Anticommutation bounds for the XY model in a field on a 10-site fragment of the triangular lattice

With Pauli matrices X, Y, Z on 10 sites, H is the sum of
4XᵢXⱼ − YᵢYⱼ on i–j = 1–2, 1–3, 2–3, 3–4, 4–5, 4–8, 5–6, 5–9, 6–9, 7–8, 7–10, 8–10
−2Zᵢ on every site
Bound its lowest eigenvalue E₀.

Bounds, including those on the stars' eigenvalues, are rounded outwards (lower ones down, upper ones up). Percentages come from the printed bounds.

The 34 terms alone give E₀ ≥ −12×4 − 12×1 − 10×2 = −80. If strings P anticommute in pairs, (Σ cP)² = Σ c². Split H into such groups, and add up their minima:
  4X₁X₂ − Y₁Y₃ − 2Z₁ ≥ −√21
  −Y₁Y₂ + 4X₂X₃ − 2Z₂ ≥ −√21
  4X₁X₃ − Y₂Y₃ − 2Z₃ ≥ −√21
  4X₃X₄ − Y₄Y₅ ≥ −√17
  −Y₃Y₄ + 4X₄X₈ ≥ −√17
  4X₄X₅ − Y₄Y₈ − 2Z₄ ≥ −√21
  4X₅X₆ − Y₆Y₉ − 2Z₆ ≥ −√21
  −Y₅Y₆ + 4X₅X₉ − 2Z₅ ≥ −√21
  −Y₅Y₉ + 4X₆X₉ − 2Z₉ ≥ −√21
  4X₇X₈ − Y₈Y₁₀ − 2Z₈ ≥ −√21
  −Y₇Y₈ + 4X₇X₁₀ − 2Z₇ ≥ −√21
  −Y₇Y₁₀ + 4X₈X₁₀ − 2Z₁₀ ≥ −√21
So E₀ ≥ −10×√21 − 2×√17 ≥ −54.072.

Halving some terms between two groups does better:
  4X₁X₂ − Y₂Y₃ − 2Z₂ ≥ −√21
  −Y₁Y₂ + 4X₁X₃ − 2Z₁ ≥ −√21
  −Y₁Y₃ + 4X₂X₃ − 2Z₃ ≥ −√21
  4X₃X₄ − Y₄Y₈ − Z₄ ≥ −√18
  −Y₃Y₄ + 4X₄X₈ − Z₄ ≥ −√18
  4X₄X₅ − Y₅Y₆ − Z₅ ≥ −√18
  −Y₄Y₅ + 4X₅X₉ − Z₅ ≥ −√18
  4X₅X₆ − Y₆Y₉ − 2Z₆ ≥ −√21
  −Y₅Y₉ + 4X₆X₉ − 2Z₉ ≥ −√21
  4X₇X₈ − Y₇Y₁₀ − 2Z₇ ≥ −√21
  −Y₇Y₈ + 4X₈X₁₀ − 2Z₈ ≥ −√21
  4X₇X₁₀ − Y₈Y₁₀ − 2Z₁₀ ≥ −√21
So E₀ ≥ −8×√21 − 4×√18 ≥ −53.632.

Or split H into stars, each with the field on a site and half of each of its bonds. Their lowest eigenvalues are at least −4.583 for {1,2,6,7,9,10} and −6.425 for {3,4,5,8}, so E₀ ≥ −53.198.

From above, take a stabilizer state with Z₁ = Z₆ = Z₇ = +1 and X₂X₃ = X₃X₄ = X₄X₅ = X₄X₈ = X₅X₉ = X₈X₁₀ = −1. The other 25 terms average 0, as each anticommutes with one of these (X₁X₂ with Z₁, Y₁Y₂ with Z₁, X₁X₃ with Z₁, Y₁Y₃ with Z₁, Y₂Y₃ with X₃X₄, Y₃Y₄ with X₂X₃, Y₄Y₅ with X₃X₄, Y₄Y₈ with X₃X₄, …). So E₀ ≤ −6×4 − 3×2 = −30.

Diagonalization certifies −38.16060 ≤ E₀ ≤ −38.16059. Relative to that upper bound, the groups are 41% off, the stars 39% and the stabilizer state 21%. A moment bound minimizes ⟨H⟩ requiring only ⟨O†O⟩ ≥ 0, for O in the span of 1 and:
  the 30 single Paulis (24 moments after symmetry): E₀ ≥ −43.697, 15% off
  the 34 terms, knowing only which anticommute (Lovász): E₀ ≥ −53.367, 40% off
  the terms, with their true products (64 moments): E₀ ≥ −39.209, 2.7% off
  + all strings on a site or bond (167 moments, 0.2 s): E₀ ≥ −38.233, 0.19% off
  + products of touching terms (262 moments, 0.6 s): E₀ ≥ −38.1675, 0.018% off
  + products of any two terms (1145 moments, 70 s): E₀ ≥ −38.1606, <0.001% off

Uncertified means of each type of term:
term | Lovász | last relaxation | a ground state
XX | −0.900 | −0.420 | −0.420
YY | 0.225 | 0.411 | 0.411
Z | 0.375 | 0.653 | 0.653